The vertical singlet–triplet gap of HPCl⁺, by partitioning

HPCl⁺ lies in the yz plane, with z pointing from P to Cl and H on the +y side. It has P–H = 1.44 Å, P–Cl = 1.96 Å and ∠HPCl = 97°. Ĥ is the Coulomb Hamiltonian of 12 electrons (20 more are frozen) in 9 orbitals: 9a′² 10a′² 11a′² 12a′² 3a″² 13a′² of Hartree–Fock (RHF) in cc-pVDZ, and the 3 virtual combinations closest to the STO-3G space. Its rounded integrals define a finite-basis problem, not the continuum one. Energies are in mEh, with totals counted from E(RHF) = −800.489 Eh. The Fock levels are 9a′ −1416 (80% on Cl), 10a′ −1083 (58% on P), 11a′ −846 (46% on Cl), 12a′ −779 (65% on Cl), 3a″ −756 (87% on Cl), 13a′ −682 (46% on Cl), 4a″ −238 (87% on P), 14a′ −12 (65% on P) and 15a′ 123. Percentages are uncertified weights of orbitals on atoms and, below, of vectors in excitations i → a of the RHF determinant (only the largest are listed). The active orbitals are then relaxed to minimize the mean energy of the two states below (CASSCF), and keep their names.

Bound G = E(triplet) − E(singlet) between the lowest states of each spin in these orbitals (labels in Cs), from growing sets of perturbatively selected configurations. Bounds are rounded outwards. Widths are taken from the printed bounds; other table entries, intermediate steps and diagnostics use unrounded values.

As an exception, the bounds on G come from the printed bounds on the two energies. The Ritz bound U is rounded up.

Each set starts from the heaviest configuration in its spin's lowest state, as found by an untimed diagonalization. The kept configurations give a Ritz bound U, with residual r. Replacing Ĥ's block among the others by anything smaller gives a lower bound, as a small Schur complement. Two choices are a flat floor q, and a scaled diagonal U + κ(D − U), with D each configuration's mean energy. The best q and κ are found from that whole block, and proved by Cholesky factorizations. For small r, the scaled bound is usually about U − e₂/κ, where e₂ = Σr²/(D − U) is the second-order correction.

The singlet (1316 ¹A′ states) starts from RHF's occupations. Its largest second-order terms are 8.02 (11a′ 3a″ → 4a″ 14a′), 5.01 (12a′ 3a″ → 4a″ 14a′) and 4.42 (3a″² → 4a″²). With a residual norm of 267.30 and q = 141, the flat bound is 71.60 − √(69.40² + 267.30²) ≈ −204.6.
kept | ms | U | ‖r‖ | q | flat bound | e₂ | κ | scaled bound | state that limits κ
1 | 1500 | 2.2 | 267 | 141 | −204.6 | 66.7 | 0.33 | −138.2 | 67% 3a″ → 4a″
6 | 1300 | −10.6 | 240 | 155 | −182.6 | 48.5 | 0.37 | −114.8 | 64% 3a″ → 4a″
24 | 1300 | −41.5 | 174 | 314 | −119.3 | 19.7 | 0.53 | −78.5 | 8.4% 3a″² 13a′ → 4a″² 15a′
87 | 1200 | −58.1 | 81.0 | 370 | −78.3 | 3.21 | 0.56 | −64.6 | 27% 11a′ 13a′ → 4a″²
243 | 1800 | −60.6 | 47.9 | 509 | −65.5 | 0.976 | 0.59 | −62.4 | 28% 12a′ 13a′² → 4a″² 15a′
594 | 2500 | −61.54 | 19.1 | 566 | −62.30 | 0.123 | 0.65 | −61.75 | 7.0% 9a′ 11a′ 12a′ 3a″² → 4a″² 14a′ 15a′²
With 243 kept, the scaled bound is 0.73 under the uncertified −61.673, and the flat one 3.8. Plain U − e₂ is no bound: with 6 kept it gives −59.1, above that −61.673.

The triplet (1722 ³A″ states) starts from 13a′ → 4a″. Its largest second-order terms are 17.8 (12a′ → 4a″), 11.0 (11a′ 12a′ → 4a″ 14a′) and 7.53 (12a′ 13a′ → 4a″ 14a′). With a residual norm of 283.98 and q = 95, the flat bound is 82.32 − √(12.68² + 283.98²) ≈ −202.0.
kept | ms | U | ‖r‖ | q | flat bound | e₂ | κ | scaled bound | state that limits κ
1 | 3200 | 69.7 | 284 | 95 | −202.0 | 109 | 0.14 | −153.6 | 87% 12a′ → 4a″
6 | 3200 | 45.1 | 234 | 168 | −171.7 | 48.8 | 0.39 | −71.9 | 71% 11a′ → 4a″
29 | 3400 | 27.8 | 204 | 321 | −80.6 | 29.7 | 0.49 | −29.6 | 35% 12a′ 3a″ → 4a″²
107 | 2700 | 5.0 | 116 | 324 | −45.4 | 8.39 | 0.53 | −12.7 | 20% 3a″ 13a′² → 4a″² 15a′
307 | 2700 | −2.2 | 61.3 | 338 | −64.7 | 1.72 | 0.58 | −5.5 | 28% 3a″ → 15a′
781 | 5000 | −3.89 | 22.0 | 348 | −72.70 | 0.170 | 0.64 | −4.19 | 8.7% 11a′ 3a″² 13a′ → 4a″ 14a′ 15a′²
With 307 kept, the scaled bound is 1.4 under the uncertified −4.078, and the flat one 61. Plain U − e₂ is no bound: with 6 kept it gives −3.7, above that −4.078. Ignoring the signs outside the kept 307, as Gershgorin's discs do, would cut κ from 0.58 to −0.74.

Factorizations show that no other symmetry of either spin in this space falls below its bound. Row by row, with the better lower bound, G lies in [−155.8, 207.9], [−61.3, 159.9], [11.9, 106.3], [45.4, 69.6], [55.1, 60.2] and [57.35, 57.86]. The last is [1.560, 1.575] eV, with a width of 0.89% of the uncertified |G| = 57.60 mEh. In this space the singlet is lower, as row 3 is the first to show.

Varying ∠HPCl, with new orbitals and about 45% kept:
∠HPCl | singlet | energy | triplet | energy | G
90° | ¹A′, 92% RHF's occupations | [−59.45, −59.22] | ³A″, 89% 13a′ → 4a″ | [2.38, 2.69] | [61.60, 62.14]
97° | ¹A′, 92% RHF's occupations | [−61.75, −61.54] | ³A″, 89% 13a′ → 4a″ | [−4.19, −3.89] | [57.35, 57.86]
110° | ¹A′, 92% RHF's occupations | [−56.86, −56.62] | ³A″, 91% 13a′ → 4a″ | [−11.86, −11.60] | [44.76, 45.26]
130° | ¹A′, 91% RHF's occupations | [−30.00, −29.73] | ³A″, 93% 13a′ → 4a″ | [−10.71, −10.44] | [19.02, 19.56]
150° | ¹A′, 88% RHF's occupations | [15.27, 15.56] | ³A″, 93% 13a′ → 4a″ | [5.15, 5.41] | [−10.41, −9.86]
170° | ¹A′, 70% RHF's occupations | [71.35, 71.70] | ³A″, 91% 13a′ → 4a″ | [32.88, 33.14] | [−38.82, −38.21]

So G falls at each step from 90° to 170°, and it has opposite signs at 130° and 150°.